N-representability conditions along a potential curve: starting from two C–H σ bonds and one lone pair of the molecule C[SiH2]CF with its C1–H5, C1–H6 and C1–H7 bonds stretched to 1.25 Å

We compare three geometries.
A. The molecule C₂H₇FSi (SMILES C[SiH2]CF, with its heavy atoms numbered from the left), with its C1–H5, C1–H6 and C1–H7 bonds stretched from 1.09 to 1.25 Å.
B. The molecule C₂H₇FSi, with its C1–H5, C1–H6 and C1–H7 bonds stretched from 1.09 to 1.65 Å.
C. The molecule C₂H₇FSi, with its C1–H5, C1–H6 and C1–H7 bonds stretched from 1.09 to 2.30 Å.

We keep 6 electrons in 5 atom-centred combinations of RHF/6-31G orbitals, and freeze the other 36. They are 1 = p(F), 2 = sp(C1→H7), 3 = s(H7), 4 = sp(C1→H6), 5 = s(H6). At C, 2 = p(C1→H7) and 4 = p(C1→H6).

H = Σ h_pq E_pq + ½ Σ (pq|rs)(E_pq E_rs − δ_qr E_ps), where E_pq = a_p†a_q + b_p†b_q, and a and b annihilate up and down electrons. Our bounds are for this finite model, defined by these rounded integrals, with h_pq = h_qp, (pq|rs) = (qp|rs) = (rs|pq) and all others zero. Repulsion integrals under 3 were replaced by their mean field. All energies are in millihartree. H leaves out the nuclear repulsion and the frozen electrons' energy, which change with the geometry, so only the gaps can be compared between geometries. Each integral is given at A/B/C.
h11 = −1967/−1962/−1977, h22 = −2066/−1854/−1631, h33 = −1639/−1476/−1261, h44 = −2070/−1855/−1618, h55 = −1671/−1510/−1298, h12 = −8/−7/−7, h13 = 3/3/3, h14 = 0/−1/1, h15 = −2/−2/3, h23 = −304/−149/−68, h24 = −126/−81/18, h25 = −42/−11/9, h34 = −41/−10/4, h35 = −28/−8/18, h45 = −304/−148/−57
(11|11) = 894/894/893, (11|22) = 120/120/126, (11|33) = 99/95/91, (11|44) = 122/122/124, (11|55) = 114/111/106, (22|22) = 741/668/557, (22|33) = 444/359/262, (22|44) = 615/563/502, (22|55) = 344/284/230, (33|33) = 779/696/589, (33|44) = 344/284/232, (33|55) = 238/191/151, (44|44) = 742/668/563, (44|55) = 444/359/262, (55|55) = 779/695/591
(23|23) = 12/9/8, (24|24) = 64/51/30, (25|25) = 4/0/4, (34|34) = 4/0/4, (45|45) = 12/9/8
(11|12) = 0/−3/−6, (11|23) = 0/0/3, (11|24) = −4/−4/0, (11|25) = 0/0/−3, (11|34) = 0/0/−3, (22|23) = −7/−16/−22, (22|24) = 30/19/12, (22|25) = 15/6/0, (22|34) = 5/0/−3, (22|35) = 0/0/−11, (22|45) = −23/−22/−19, (33|23) = 11/−7/−22, (33|24) = 22/12/5, (33|25) = 11/5/5, (33|34) = −14/−9/0, (33|35) = −4/0/3, (33|45) = −6/−4/0, (44|23) = −23/−22/−19, (44|24) = 30/19/13, (44|25) = 5/0/0, (44|34) = 14/6/0, (44|35) = 0/0/−11, (44|45) = −7/−17/−23, (55|23) = −6/−4/0, (55|24) = 23/13/0, (55|25) = −14/−9/6, (55|34) = 11/5/5, (55|35) = −4/0/3, (55|45) = 11/−7/−23
(23|24) = 4/0/0, (23|25) = 0/0/−3, (23|45) = 0/0/3, (24|25) = −4/−3/0, (24|34) = −4/−3/0, (24|45) = 4/0/0

We want one set of conditions that bounds the energy E of the lowest singlet well at all three geometries. Which are needed where? The variational 2-RDM (two-electron reduced density matrix) lower bound, or bootstrap, is a semidefinite program. Its unknowns are the one- and two-body moments (expectation values), and it minimizes ⟨H⟩ under conditions that the true state meets. The moments that it finds, the minimizer, need not be those of any state. They can be taken real, and averaged over spin rotations. We start with the sum rules ⟨N⟩ = 6, ⟨E_pq N⟩ = 6⟨E_pq⟩ and ⟨S²⟩ = 0, and with ⟨O†O⟩ ≥ 0 for every O that removes two electrons (the P condition), adds two (Q) or moves one (G). At each step we try further conditions, going on to larger ones, up to a limit, if none gains much. We shortlist them by their results, and from that list keep the cheapest that lowers the largest gap at least two thirds as much as the best.

For orbital 1, say, α1 = a1†a1, β1 = b1†b1, α1′ = 1 − α1, n1 = E11, q1 = n1 − 1, and S1 is its spin. Numbers are computed in floating point unless they are called proved. Proved bounds are rounded outwards. Unproved energies and gains can be off by 1 in their last digit, as we round them so that they add up. Working uses the printed numbers, an expectation value given without working uses the unrounded moments, and a 0 may be a small number rounded.

The upper bounds come from trial states. Their main configurations are given as the number of electrons in each orbital, with their weights rounded down.
At A, the lowest singlet eigenvector is at −8209.735, with 21111 37.2%, 22011 14.8%, 21120 14.6%, 21102 8.9%, 20211 8.9%, 22020 5.0%.
At B, the lowest singlet eigenvector is at −7288.084, with 21111 48.4%, 22011 11.6%, 21120 11.4%, 21102 9.2%, 20211 9.1%, 22002 3.0%.
At C, the lowest singlet eigenvector is at −6539.894, with 21111 63.2%, 22011 8.0%, 21102 7.6%, 20211 7.2%, 21120 6.7%, 22101 1.6%.

Step 1. P, Q and G leave gaps of 1.227, 2.020 and 3.242.

We look at A. We show a few of the moments, rounded, in units of 10⁻⁴. We mostly pick ones that differ a lot from the trial state's, or that a test below depends on.
moment | meaning | trial state | minimizer
S2·S4 | spin correlation of sp(C1→H7) and sp(C1→H6) | 139 | 171
S2·S5 | spin correlation of sp(C1→H7) and s(H6) | −147 | −172
S3·S4 | spin correlation of s(H7) and sp(C1→H6) | −147 | −172
S3·S5 | spin correlation of s(H7) and s(H6) | 138 | 171
E53 | an electron from s(H7) to s(H6) | −14 | −6
E42² | a pair from sp(C1→H7) to sp(C1→H6) | −69 | −128
E42E53 | electrons from sp(C1→H7) to sp(C1→H6) and from s(H7) to s(H6) | 99 | 192
Against the trial state, the minimizer changes the terms of H that move no electrons by −2.30. Among the others, it saves most on moving a pair from sp(C1→H7) to sp(C1→H6) (−0.37).

To find the numbered tests, we scan thousands of simple inequalities at the minimizer, and pick a few that it breaks, favouring short ones with a large estimated gain.

Erdahl's T1 condition is ⟨O†O + OO†⟩ ≥ 0 for any sum O of products of three annihilators. The three-body terms cancel.
(1) This tests the amplitude for moving two electrons from sp(C1→H7) and s(H7) to sp(C1→H6) and s(H6) with the T1 operators u = a2a3b4, v = a4b4a5 and w = b2a3a4, writing (u,v) for ⟨u†v + vu†⟩.
(u,u) = ⟨α2α3β4 + α2′α3′β4′⟩ = ⟨1 − α2 − α3 − β4 + α2α3 + α2β4 + α3β4⟩ = 1
(v,v) = ⟨α4β4α5 + α4′β4′α5′⟩ = ⟨1 − α4 − β4 − α5 + α4β4 + α4α5 + β4α5⟩ = 0
(w,w) = ⟨β2α3α4 + β2′α3′α4′⟩ = ⟨1 − β2 − α3 − α4 + β2α3 + β2α4 + α3α4⟩ = 2947
(u,v) = ⟨−a4†a5†a3a2⟩ = 0
(u,w) = ⟨−a2†b4†b2a4⟩ = 114
(v,w) = ⟨a5†b4†b2a3⟩ = 96
For O = 18u + 12v − w, (O,O) = 324(1) + 144(0) + 2947 + 432(0) − 36(114) − 24(96) = −3137, which is impossible. The trial state gives 1641.

We look at B.
moment | meaning | trial state | minimizer
S2·S3 | spin correlation of sp(C1→H7) and s(H7) | −5160 | −5222
S2·S4 | spin correlation of sp(C1→H7) and sp(C1→H6) | 295 | 430
S2·S5 | spin correlation of sp(C1→H7) and s(H6) | −329 | −436
S3·S5 | spin correlation of s(H7) and s(H6) | 273 | 413
E42² | a pair from sp(C1→H7) to sp(C1→H6) | −23 | −44
Against the trial state, the minimizer changes the terms of H that move no electrons by −4.46. Among the others, it saves most on moving a pair from sp(C1→H7) to sp(C1→H6) (−0.11).

T2 is like T1, but for products of a creator followed by two annihilators.
(2) This tests the amplitude for moving an electron from s(H7) to sp(C1→H6) with the T2 operators u = b2†a2a3, v = b5†a4a5 and w = b5†a3a5.
(u,u) = ⟨α2β2′α3 + α2′β2α3′⟩ = ⟨β2 − α2β2 + α2α3 − β2α3⟩ = 5184 − 1698 + 12 − 3494 = 4
(v,v) = ⟨α4α5β5′ + α4′α5′β5⟩ = ⟨β5 + α4α5 − α4β5 − α5β5⟩ = 4841 + 9 − 3495 − 1340 = 15
(w,w) = ⟨α3α5β5′ + α3′α5′β5⟩ = ⟨β5 + α3α5 − α3β5 − α5β5⟩ = 4841 + 2391 − 2116 − 1340 = 3776
(u,v) = 0
(u,w) = ⟨a2†b5†b2a5⟩ = 291
(v,w) = ⟨a4†a3α5 − a4†a3β5⟩ = 126 − (−71) = 197
For O = 12u + 6v − w, (O,O) = 144(4) + 36(15) + 3776 + 144(0) − 24(291) − 12(197) = −4456, which is impossible. The trial state gives 423.

We look at C.
moment | meaning | trial state | minimizer
q2q4 | excess electrons in p(C1→H7) times excess electrons in p(C1→H6) | −390 | −514
S2·S4 | spin correlation of p(C1→H7) and p(C1→H6) | 210 | 436
S3·S4 | spin correlation of s(H7) and p(C1→H6) | −263 | −463
S3·S5 | spin correlation of s(H7) and s(H6) | 51 | 245
E42² | a pair from p(C1→H7) to p(C1→H6) | 180 | −8
Against the trial state, the minimizer changes the terms of H that move no electrons by −4.14. Among the others, it saves most on moving a pair from p(C1→H7) to p(C1→H6) (−0.56), then two electrons from p(C1→H7) and p(C1→H6) to s(H7) and s(H6) (−0.41), then an electron from s(H7) to s(H6) (−0.27).

(3) This tests the amplitude for moving an electron from p(C1→H7) to s(H6) with the T1 operators u = b2a4a5, v = a4a5b5 and w = a2a4b5.
(u,u) = ⟨β2α4α5 + β2′α4′α5′⟩ = ⟨1 − β2 − α4 − α5 + β2α4 + β2α5 + α4α5⟩ = 15
(v,v) = ⟨α4α5β5 + α4′α5′β5′⟩ = ⟨1 − α4 − α5 − β5 + α4α5 + α4β5 + α5β5⟩ = 23
(w,w) = ⟨α2α4β5 + α2′α4′β5′⟩ = ⟨1 − α2 − α4 − β5 + α2α4 + α2β5 + α4β5⟩ = 4240
(u,v) = ⟨−b5†b2 + b5†b2α4 + b5†b2α5⟩ = −13
(u,w) = ⟨−a2†b5†b2a5⟩ = −306
(v,w) = ⟨a5†a2 − a5†a2α4 − a5†a2β5⟩ = −290
For O = 8u + 6v + w, (O,O) = 64(15) + 36(23) + 4240 + 96(−13) + 16(−306) + 12(−290) = −3596, which is impossible. The trial state gives 1798. Mixing in 3596/5394 ≈ 67% of the trial state would repair it, so alone it can close at most that much of the gap.

(4) This tests the amplitude for moving an electron from s(H7) to p(C1→H6) with the T2 operators u = b3†a4a5, v = b2†a2a5 and w = b5†a2a5.
(u,u) = ⟨β3′α4α5 + β3α4′α5′⟩ = ⟨β3 − β3α4 − β3α5 + α4α5⟩ = 20
(v,v) = ⟨α2β2′α5 + α2′β2α5′⟩ = ⟨β2 − α2β2 + α2α5 − β2α5⟩ = 3597
(w,w) = ⟨α2α5β5′ + α2′α5′β5⟩ = ⟨β5 + α2α5 − α2β5 − α5β5⟩ = 3771
(u,v) = ⟨−a4†b2†b3a2⟩ = 335
(u,w) = ⟨−a4†b5†b3a2⟩ = −261
(v,w) = ⟨b5†b2 − b5†b2α2 − b5†b2α5⟩ = 222
For O = 20u − 2v + w, (O,O) = 400(20) + 4(3597) + 3771 − 80(335) + 40(−261) − 4(222) = −11969, which is impossible. The trial state gives 3825. So alone it can close at most 11969/15794 ≈ 76% of the gap.

T2′ extends T2 by letting each of its two squares add its own single annihilators, on any of the same orbitals, to O. Braces limit O to some orbitals. Three sets in braces give the orbitals for each of O's three factors. We can ask that a few orbitals have a positive reduced density matrix, with only the electron numbers and spins that the other orbitals can complete. Its higher moments are new unknowns, shared with any other condition on those orbitals.
A condition's cost is its number of Lagrange multipliers: one for an equation or inequality, and r(r + 1)/2 for each spin block with r rows, which makes 1000 for P, Q and G. Its gain is the rise in the bound when we add it and solve again.
To search for good orbitals for a type of condition, we estimate the gains of many choices at one geometry, solve with up to three of the most promising, and list the best at that geometry. Other candidates may just take the orbitals of a numbered test. In all we solve with 25 conditions, and list 14.
condition | cost | gain at A | gain at B | gain at C | largest gap
(2) alone | 1 | 0.000 | 0.584 | 0.000 | 3.242
(3) alone | 1 | 0.000 | 0.000 | 0.238 | 3.004
(4) alone | 1 | 0.000 | 0.000 | 0.291 | 2.951
T1 on {1,2} | 3 | 0.000 | 0.000 | 0.000 | 3.242
(2) with any coefficients | 6 | 0.247 | 0.676 | 0.113 | 3.129
(4) with any coefficients | 6 | 0.098 | 0.002 | 0.431 | 2.811
density matrix of {1,2} | 15 | 0.000 | 0.000 | 0.000 | 3.242
T1 on {4}{2,4}{3,5} | 24 | 0.634 | 0.636 | 0.105 | 3.137
T1 on {2,4,5} | 37 | 0.360 | 0.615 | 0.766 | 2.476
T1 on {2,3,4} | 37 | 0.316 | 0.560 | 0.848 | 2.394
T2 on {2,3}†{4,5}{4,5} | 39 | 0.358 | 0.463 | 0.004 | 3.238
density matrix of {3,4,5} | 91 | 1.001 | 1.408 | 1.767 | 1.475
T2′ on {2,4}†{5}{2,4,5} | 146 | 0.370 | 0.500 | 0.569 | 2.673
T1 on {2,5}{2,4,5}{3,4,5} | 146 | 1.125 | 1.678 | 1.797 | 1.445
We keep the density matrix of {3,4,5}, and the gaps become 0.226, 0.612 and 1.475.

Step 2. The largest gap is at C.
moment | meaning | trial state | minimizer
q2 | excess electrons in p(C1→H7) | 289 | 241
q2q5 | excess electrons in p(C1→H7) times excess electrons in s(H6) | 120 | 188
q4q5 | excess electrons in p(C1→H6) times excess electrons in s(H6) | −1817 | −1827
E32E42 | electrons from p(C1→H7) to s(H7) and from p(C1→H7) to p(C1→H6) | −684 | −738
E32E54 | electrons from p(C1→H7) to s(H7) and from p(C1→H6) to s(H6) | 5292 | 4580

(5) This tests the amplitude for moving two electrons from p(C1→H7) to s(H7) and p(C1→H6) with the T2 operators u = b2†a4a5, v = b3†a2a3 and w = b3†a2a5.
(u,u) = ⟨β2′α4α5 + β2α4′α5′⟩ = ⟨β2 − β2α4 − β2α5 + α4α5⟩ = 5121 − 2330 − 2709 + 47 = 129
(v,v) = ⟨α2α3β3′ + α2′α3′β3⟩ = ⟨β3 + α2α3 − α2β3 − α3β3⟩ = 4949 + 116 − 4016 − 911 = 138
(w,w) = ⟨α2β3′α5 + α2′β3α5′⟩ = ⟨β3 − α2β3 + α2α5 − β3α5⟩ = 4949 − 4016 + 2534 − 2407 = 1060
(u,v) = 0
(u,w) = ⟨−a4†b3†b2a2⟩ = 369
(v,w) = ⟨a5†a3α2 − a5†a3β3⟩ = 332 − 205 = 127
For O = 8u + 3v − 3w, (O,O) = 64(129) + 9(138) + 9(1060) + 48(0) − 48(369) − 18(127) = −960, which is impossible. The trial state gives 490.

(6) This tests the amplitude for moving an electron from p(C1→H7) to s(H6) with the T1 operators u = a4a5b5, v = a2b4a5 and w = a2a5b5.
(u,u) = ⟨α4α5β5 + α4′α5′β5′⟩ = ⟨1 − α4 − α5 − β5 + α4α5 + α4β5 + α5β5⟩ = 27
(v,v) = ⟨α2β4α5 + α2′β4′α5′⟩ = ⟨1 − α2 − β4 − α5 + α2β4 + α2α5 + β4α5⟩ = 3783
(w,w) = ⟨α2α5β5 + α2′α5′β5′⟩ = ⟨1 − α2 − α5 − β5 + α2α5 + α2β5 + α5β5⟩ = 1035
(u,v) = ⟨−a4†b5†b4a2⟩ = 292
(u,w) = ⟨−a4†a2 + a4†a2α5 + a4†a2β5⟩ = 89
(v,w) = ⟨b5†b4 − b5†b4α2 − b5†b4α5⟩ = −86
For O = 13u − v − w, (O,O) = 169(27) + 3783 + 1035 − 26(292) − 26(89) + 2(−86) = −697, which is impossible. The trial state gives 274. So alone it can close at most 697/971 ≈ 72% of the gap.

Doublet or quartet limits O to that spin.
We solve with 25 conditions, and list 11.
condition | cost | gain at A | gain at B | gain at C | largest gap
(6) alone | 1 | 0.000 | 0.000 | 0.066 | 1.409
(5) with any coefficients | 6 | 0.000 | 0.000 | 0.053 | 1.422
(6) with any coefficients | 6 | 0.000 | 0.000 | 0.070 | 1.405
T1 on {2,4,5} | 37 | 0.004 | 0.036 | 0.160 | 1.315
quartet T2 on {2,4,5} | 45 | 0.024 | 0.049 | 0.107 | 1.368
T2′ on {1,2} | 81 | 0.000 | 0.000 | 0.000 | 1.475
T2′ on {2,4}†{4,5}{4,5} | 108 | 0.000 | 0.000 | 0.068 | 1.407
T2 on {4,5}†{2,4}{3,4} | 126 | 0.000 | 0.000 | 0.147 | 1.328
T1 on {2,3,4,5} | 220 | 0.194 | 0.482 | 1.004 | 0.471
quartet T2 on {2,3,4,5} | 300 | 0.197 | 0.488 | 1.046 | 0.429
T2 on {2,3,4}†{4,5}{2,4,5} | 345 | 0.075 | 0.232 | 0.503 | 0.972
We keep T1 on {2,3,4,5}, and the gaps become 0.032, 0.130 and 0.471.

Step 3. The largest gap is at C.
moment | meaning | trial state | minimizer
q2 | excess electrons in p(C1→H7) | 289 | 260
q3 | excess electrons in s(H7) | −135 | −113
S3·S5 | spin correlation of s(H7) and s(H6) | 51 | 60
E32 | an electron from p(C1→H7) to s(H7) | 7756 | 7746
E32E54 | electrons from p(C1→H7) to s(H7) and from p(C1→H6) to s(H6) | 5292 | 4982

We solve with 8 conditions, and list 4.
condition | cost | gain at A | gain at B | gain at C | largest gap
density matrix of {2,3,4} | 91 | 0.023 | 0.107 | 0.298 | 0.173
T1 on {1,2,3,4} | 220 | 0.000 | 0.000 | 0.000 | 0.471
density matrices of {2,3,4}, {2,3,5} and {2,4,5} | 273 | 0.031 | 0.129 | 0.357 | 0.114
T2′ on {2,4}†{2,3,5}{2,3,5} | 372 | 0.000 | 0.000 | 0.001 | 0.470
We keep the density matrix of {2,3,4}, and the gaps become 0.009, 0.023 and 0.173.

The non-parallelity error, the largest gap less the smallest, has gone from 2.015 to 0.164. For comparison, P, Q and G would leave 0.045, 0.171 and 0.712 with all of T1 at a cost of 875, or 0.000, 0.040 and 0.045 with all of T2′ at a cost of 10455.

For the conditions that we kept, the Lagrange multipliers write H as a constant plus terms with nonnegative expectation values (a sum-of-squares certificate, too long to print). Rounding them and the trial states, checking in exact arithmetic and rounding the result outwards proves −8209.745 ≤ E(A) ≤ −8209.735, −7288.107 ≤ E(B) ≤ −7288.084 and −6540.068 ≤ E(C) ≤ −6539.893.
Evaluating the certificate in the trial state shows where the remaining gap at C is, rounded so as to add up: 0.002 in P, 0.050 in Q, 0.080 in G, 0.011 in the density matrix of {3,4,5}, 0.016 in T1 on {2,3,4,5} and 0.014 in the density matrix of {2,3,4}.